A Schur complement for the spin-1/2 XXZ model on a Möbius ladder of four rungs

The bonds ⟨ij⟩ are 1–2, 1–5, 1–8, 2–3, 2–6, 3–4, 3–7, 4–5, 4–8, 5–6, 6–7, 7–8. H = Σ J [Δ SᵢᶻSⱼᶻ − SᵢˣSⱼˣ − SᵢʸSⱼʸ], in the sector whose total Sᶻ is N below its maximum. Enclose the lowest eigenvalue E₀ for
  (a) N = 3; J = 4; Δ = 1/2
  (b) N = 3; J = 4; Δ = 1
  (c) N = 3; J = 16 on 1–5, 2–6, 3–7, 4–8 and 4 elsewhere; Δ = 1

Bounds, including intermediate ones, are rounded outwards (lower ones down, upper ones up). Percentages come from the rounded numbers as printed.

(a) No off-diagonal element is positive, so by Perron–Frobenius some ground state is nonnegative and has every symmetry. Up to the site permutations (1 2 3 4 5 6 7 8) and (1 3)(4 8)(5 7), the amplitudes (with their weights) are ψ₁ on ↓↓↓↑↑↑↑↑ (8), ψ₂ on ↓↓↑↓↑↑↑↑ (16), ψ₃ on ↓↓↑↑↓↑↑↑ (16), ψ₄ on ↓↑↓↑↓↑↑↑ (8), ψ₅ on ↓↑↓↑↑↓↑↑ (8). The weight w counts the configurations that share an amplitude. H is symmetric for the squared norm Σ wψ², and ⟨H⟩ = Σ wψ(Hψ)/Σ wψ². On the amplitudes, H acts as
  (Hψ)₁ = ψ₁ − 8ψ₂ − 2ψ₅
  (Hψ)₂ = −4ψ₁ − 5ψ₂ − 2ψ₃ − 2ψ₄ − 2ψ₅
  (Hψ)₃ = −2ψ₂ − 3ψ₃ − 2ψ₄ − 2ψ₅
  (Hψ)₄ = −4ψ₂ − 4ψ₃ − 3ψ₄ − 4ψ₅
  (Hψ)₅ = −2ψ₁ − 4ψ₂ − 4ψ₃ − 4ψ₄ − 7ψ₅

Single out ψ₅, which has the lowest diagonal entry. Call its index a, and write Hₐₖ for the coefficient of ψₖ in (Hψ)ₐ. The block Q of the other amplitudes has no positive off-diagonal element. So for any positive vector u, it exceeds the diagonal matrix of the ratios dₖ = (Qu)ₖ/uₖ by a sum of squares. Eliminating those amplitudes then proves H ≥ E, if E is below every dₖ and Σₖ HₐₖHₖₐ/(dₖ − E) ≤ Hₐₐ − E. With u = (1, …, 1) the ratios are −7, −13, −7, −11, and E = −15.47 passes:
  4/(−7 + 15.47) + 8/(−13 + 15.47) + 8/(−7 + 15.47) + 16/(−11 + 15.47) ≤ 8.2351 ≤ −7 + 15.47 = 8.47.

With u = (5, 7, 5, 8) the ratios are −51/5, −81/7, −9, −9, and E = −14.69 passes:
  4/(−51/5 + 14.69) + 8/(−81/7 + 14.69) + 8/(−9 + 14.69) + 16/(−9 + 14.69) ≤ 7.6741 ≤ −7 + 14.69 = 7.69.

For an upper bound, ψ = (4, 6, 4, 7, 10) has Hψ = (−64, −88, −58, −101, −146) and ⟨H⟩ = (−2048 − 8448 − 3712 − 5656 − 11680)/(128 + 576 + 256 + 392 + 800) = −3943/269 ≤ −14.6579. Second-order perturbation theory, Hₐₐ − Σₖ HₐₖHₖₐ/(Hₖₖ − Hₐₐ), gives −7 − 1/2 − 4 − 2 − 4 = −17.5, provably too low.

Hence −14.69 ≤ E₀ ≤ −14.6579, a gap of 0.28% of the trial energy's depth below the best unsymmetrized configuration (at −3). Numerically (uncertified) E₀ ≈ −14.6671, so the lower bound has 71% of the slack.

(b) Now
  (Hψ)₁ = 2ψ₁ − 8ψ₂ − 2ψ₅
  (Hψ)₂ = −4ψ₁ − 6ψ₂ − 2ψ₃ − 2ψ₄ − 2ψ₅
  (Hψ)₃ = −2ψ₂ − 2ψ₃ − 2ψ₄ − 2ψ₅
  (Hψ)₄ = −4ψ₂ − 4ψ₃ − 4ψ₄ − 4ψ₅
  (Hψ)₅ = −2ψ₁ − 4ψ₂ − 4ψ₃ − 4ψ₄ − 10ψ₅

Single out ψ₅. With u = (1, …, 1) the ratios are −6, −14, −6, −12, and E = −16.99 passes:
  4/(−6 + 16.99) + 8/(−14 + 16.99) + 8/(−6 + 16.99) + 16/(−12 + 16.99) ≤ 6.9739 ≤ −10 + 16.99 = 6.99.

With u = (4, 6, 4, 7) the ratios are −10, −37/3, −17/2, −68/7, and E = −16.21 passes:
  4/(−10 + 16.21) + 8/(−37/3 + 16.21) + 8/(−17/2 + 16.21) + 16/(−68/7 + 16.21) ≤ 6.2086 ≤ −10 + 16.21 = 6.21.

For an upper bound, ψ = (3, 5, 3, 6, 10) has Hψ = (−54, −80, −48, −96, −162) and ⟨H⟩ = (−1296 − 6400 − 2304 − 4608 − 12960)/(72 + 400 + 144 + 288 + 800) = −3446/213 ≤ −16.1784. Second-order perturbation theory gives −10 − 1/3 − 2 − 1 − 8/3 = −16, provably too high.

Hence −16.21 ≤ E₀ ≤ −16.1784, a gap of 0.31% of the trial energy's depth below the best unsymmetrized configuration (at −6). Numerically E₀ ≈ −16.1869, so the lower bound has 73% of the slack.

(c) Now
  (Hψ)₁ = −4ψ₁ − 20ψ₂ − 8ψ₅
  (Hψ)₂ = −10ψ₁ − 18ψ₂ − 2ψ₃ − 2ψ₄ − 8ψ₅
  (Hψ)₃ = −2ψ₂ − 2ψ₃ − 2ψ₄ − 2ψ₅
  (Hψ)₄ = −4ψ₂ − 4ψ₃ − 4ψ₄ − 4ψ₅
  (Hψ)₅ = −8ψ₁ − 16ψ₂ − 4ψ₃ − 4ψ₄ − 16ψ₅

Single out ψ₂. With u = (1, …, 1) the ratios are −12, −6, −12, −32, and E = −40.51 passes:
  200/(−12 + 40.51) + 4/(−6 + 40.51) + 8/(−12 + 40.51) + 128/(−32 + 40.51) ≤ 22.4528 ≤ −18 + 40.51 = 22.51.

With u = (9, 2, 3, 12) the ratios are −44/3, −17, −68/3, −71/3, and E = −37.15 passes:
  200/(−44/3 + 37.15) + 4/(−17 + 37.15) + 8/(−68/3 + 37.15) + 128/(−71/3 + 37.15) ≤ 19.1396 ≤ −18 + 37.15 = 19.15.

For an upper bound, ψ = (6, 7, 1, 2, 8) has Hψ = (−228, −256, −36, −72, −300) and ⟨H⟩ = (−10944 − 28672 − 576 − 1152 − 19200)/(288 + 784 + 16 + 32 + 512) = −1892/51 ≤ −37.0980. Second-order perturbation theory gives −18 − 100/7 − 1/4 − 4/7 − 64 ≈ −97.107, provably too low.

Hence −37.15 ≤ E₀ ≤ −37.0980, a gap of 0.21% of the trial energy's depth below the best unsymmetrized configuration (at −12). Numerically E₀ ≈ −37.1077, so the lower bound has 81% of the slack.